A massless particle in a potential that changes its power: local-energy bounds for a nonlocal operator

In the continuum in three dimensions (ħ = c = 1), H = |p| + V(r), where |p| = √(−∇²) and V = 0.5r³/(1 + r). Bound the lowest level E for ℓ = 0, ℓ = 1 and ℓ = 3. Gaps are relative to the kinetic energy.

Bounds are rounded outwards (lower ones down, upper ones up). Gaps come from the printed numbers.

Dividing out r^ℓ turns each sector into the radial problem in D = 3 + 2ℓ dimensions. The kernel of |p| is negative off the diagonal, so Barta's inequality survives: E ≥ inf L, with L = V + (|p|ψ)/ψ, for any positive ψ. Take ψ = z^h Q(z), with z = a²/(a² + r²), h = (D + 1)/2 and a polynomial Q. Since z^h is the Poisson kernel, |p| acts on it by a derivative in a, and further derivatives give |p|z^(h+j) = z^h Tⱼ(z)/a, with T₀ = 2hz − 1 and Tⱼ₊₁ = Tⱼ + [Tⱼ/2 − (1 − z)(hTⱼ + zTⱼ′)]/(h + j). For each number of terms, a is chosen anew and linear programs choose Q, which is rounded to integers, and interval arithmetic proves each infimum. The tables show L at a few radii, the Ritz upper bound from the same functions, and the gap between the two bounds.

For ℓ = 0, D = 3, and the recursion starts with T₀ = −1 + 4z, T₁ = −1/4 − 2z + 6z², T₂ = −1/8 − z/2 − 3z² + 8z³ and T₃ = −5/64 − z/4 − 3z²/4 − 4z³ + 10z⁴.
- a = 2 and Q = 1 give L = V + (−1 + 4z)/2 ≥ 1.34, tightest at r ≈ 1.0. This ψ has ⟨|p|⟩ = 3/4 and ⟨V⟩ ≈ 1.4429.
- a = 1.5 and Q = 2 − z give L = V + (−7 + 40z − 24z²)/(6Q) ≥ 1.4, tightest at r ≈ 1.2.
- a = 3 and Q = 5 − 24z + 32z² give L = V + (−3 + 52z − 240z² + 256z³)/(3Q) ≥ 1.522, tightest at r ≈ 1.3.
- a = 2.5 and Q = 22 − 146z + 314z² − 148z³ give L = V + (−211 + 4160z − 27312z² + 49664z³ − 23680z⁴)/(40Q) ≥ 1.5566, tightest at r ≈ 0.35 and 1.4.
- a = 3 and Q = 1 + 684z − 988z² − 8742z³ + 27631z⁴ − 14948z⁵ give L ≥ 1.5616, tightest at r ≈ 0.56 and 1.5.
terms | L(0.2) | L(0.6) | L(1.2) | L(3) | L(6) | lower | upper | gap | lower bound's time
1 | 1.48 | 1.40 | 1.36 | 3.49 | 15.13 | 1.34 | 2.193 | 78% | 5 ms
2 | 1.50 | 1.48 | 1.41 | 3.38 | 15.02 | 1.4 | 1.660 | 24% | 0.1 s
3 | 1.654 | 1.594 | 1.525 | 1.708 | 15.39 | 1.522 | 1.5781 | 5.1% | 0.2 s
4 | 1.5577 | 1.5587 | 1.5584 | 1.5580 | 15.27 | 1.5566 | 1.56683 | 0.93% | 0.2 s
6 | 1.5667 | 1.5617 | 1.5628 | 1.5654 | 13.36 | 1.5616 | 1.56389 | 0.21% | 0.3 s
With up to eight terms Ritz reaches 1.56388, which leaves a gap of 0.21% of the kinetic energy, itself about 1.10.

For ℓ = 1, D = 5, and the recursion starts with T₀ = −1 + 6z, T₁ = −1/6 − 2z + 8z², T₂ = −1/16 − 3z/8 − 3z² + 10z³ and T₃ = −1/32 − 3z/20 − 3z²/5 − 4z³ + 12z⁴.
- a = 2 and Q = 1 give L = V + (−1 + 6z)/2 ≥ 2.08, tightest at r ≈ 1.4. This ψ has ⟨|p|⟩ = 5/4 and ⟨V⟩ ≈ 1.4025.
- a = 1.5 and Q = 3 − 2z give L = V + (−16 + 132z − 96z²)/(9Q) ≥ 2.11, tightest at r ≈ 1.5.
- a = 3 and Q = 5 − 24z + 31z² give L = V + (−47 + 1062z − 4560z² + 4960z³)/(48Q) ≥ 2.24, tightest at r ≈ 1.5.
- a = 2.5 and Q = 23 − 168z + 383z² − 193z³ give L = V + (−2065 + 57492z − 380352z² + 736320z³ − 370560z⁴)/(400Q) ≥ 2.263, tightest at r ≈ 1.6 and 3.4.
- a = 2.5 and Q = 1 + 4779z − 38180z² + 107738z³ − 105028z⁴ + 34320z⁵ give L ≥ 2.2776, tightest at r ≈ 0.96 and 1.8.
terms | L(0.3) | L(0.8) | L(1.5) | L(3) | L(8) | lower | upper | gap | lower bound's time
1 | 2.44 | 2.23 | 2.10 | 3.80 | 28.12 | 2.08 | 2.653 | 36% | 6 ms
2 | 2.30 | 2.34 | 2.12 | 3.66 | 28.00 | 2.11 | 2.388 | 17% | 0.1 s
3 | 2.427 | 2.323 | 2.240 | 2.375 | 28.64 | 2.24 | 2.2968 | 3.6% | 0.2 s
4 | 2.272 | 2.290 | 2.265 | 2.337 | 28.57 | 2.263 | 2.2837 | 1.3% | 0.2 s
6 | 2.3209 | 2.2793 | 2.2791 | 2.2803 | 27.95 | 2.2776 | 2.28060 | 0.19% | 0.4 s
With up to eight terms Ritz reaches 2.28052, which leaves a gap of 0.18% of the kinetic energy, itself about 1.60.

For ℓ = 3, D = 9, and the recursion starts with T₀ = −1 + 10z, T₁ = −1/10 − 2z + 12z², T₂ = −1/40 − z/4 − 3z² + 14z³ and T₃ = −1/112 − z/14 − 3z²/7 − 4z³ + 16z⁴.
- a = 2 and Q = 1 give L = V + (−1 + 10z)/2 ≥ 3.3, tightest at r ≈ 1.8. This ψ has ⟨|p|⟩ = 9/4 and ⟨V⟩ ≈ 1.3730.
- a = 2.5 and Q = 1 + 3769z give L = V + (−3779 − 75280z + 452280z²)/(25Q) ≥ 3.33, tightest at r ≈ 1.7.
- a = 3 and Q = 5 − 25z + 33z² give L = V + (−133 + 3670z − 15960z² + 18480z³)/(120Q) ≥ 3.439, tightest at r ≈ 1.8.
- a = 3 and Q = 26 − 128z + 195z² − 75z³ give L = V + (−3249 + 88220z − 389920z² + 565600z³ − 224000z⁴)/(560Q) ≥ 3.459, tightest at r ≈ 2.9.
- a = 2.5 and Q = 105 − 663z + 950z² + 1343z³ − 3011z⁴ + 1374z⁵ give L ≥ 3.4826, tightest at r ≈ 1.2 and 2.0.
terms | L(0.3) | L(1) | L(2) | L(4) | L(10) | lower | upper | gap | lower bound's time
1 | 4.40 | 3.75 | 3.33 | 6.90 | 45.15 | 3.3 | 3.623 | 13% | 4 ms
2 | 3.90 | 3.54 | 3.39 | 6.81 | 44.26 | 3.33 | 3.516 | 7.6% | 70 ms
3 | 3.842 | 3.603 | 3.448 | 5.858 | 45.64 | 3.439 | 3.4984 | 2.4% | 0.1 s
4 | 3.613 | 3.507 | 3.479 | 7.036 | 45.63 | 3.459 | 3.4919 | 1.3% | 0.2 s
6 | 3.775 | 3.4896 | 3.4828 | 5.865 | 45.59 | 3.4826 | 3.48759 | 0.20% | 0.2 s
With up to eight terms Ritz reaches 3.48753, which leaves a gap of 0.20% of the kinetic energy, itself about 2.44.

The step from ℓ = 0 to ℓ = 1 is between 0.7137 and 0.7190.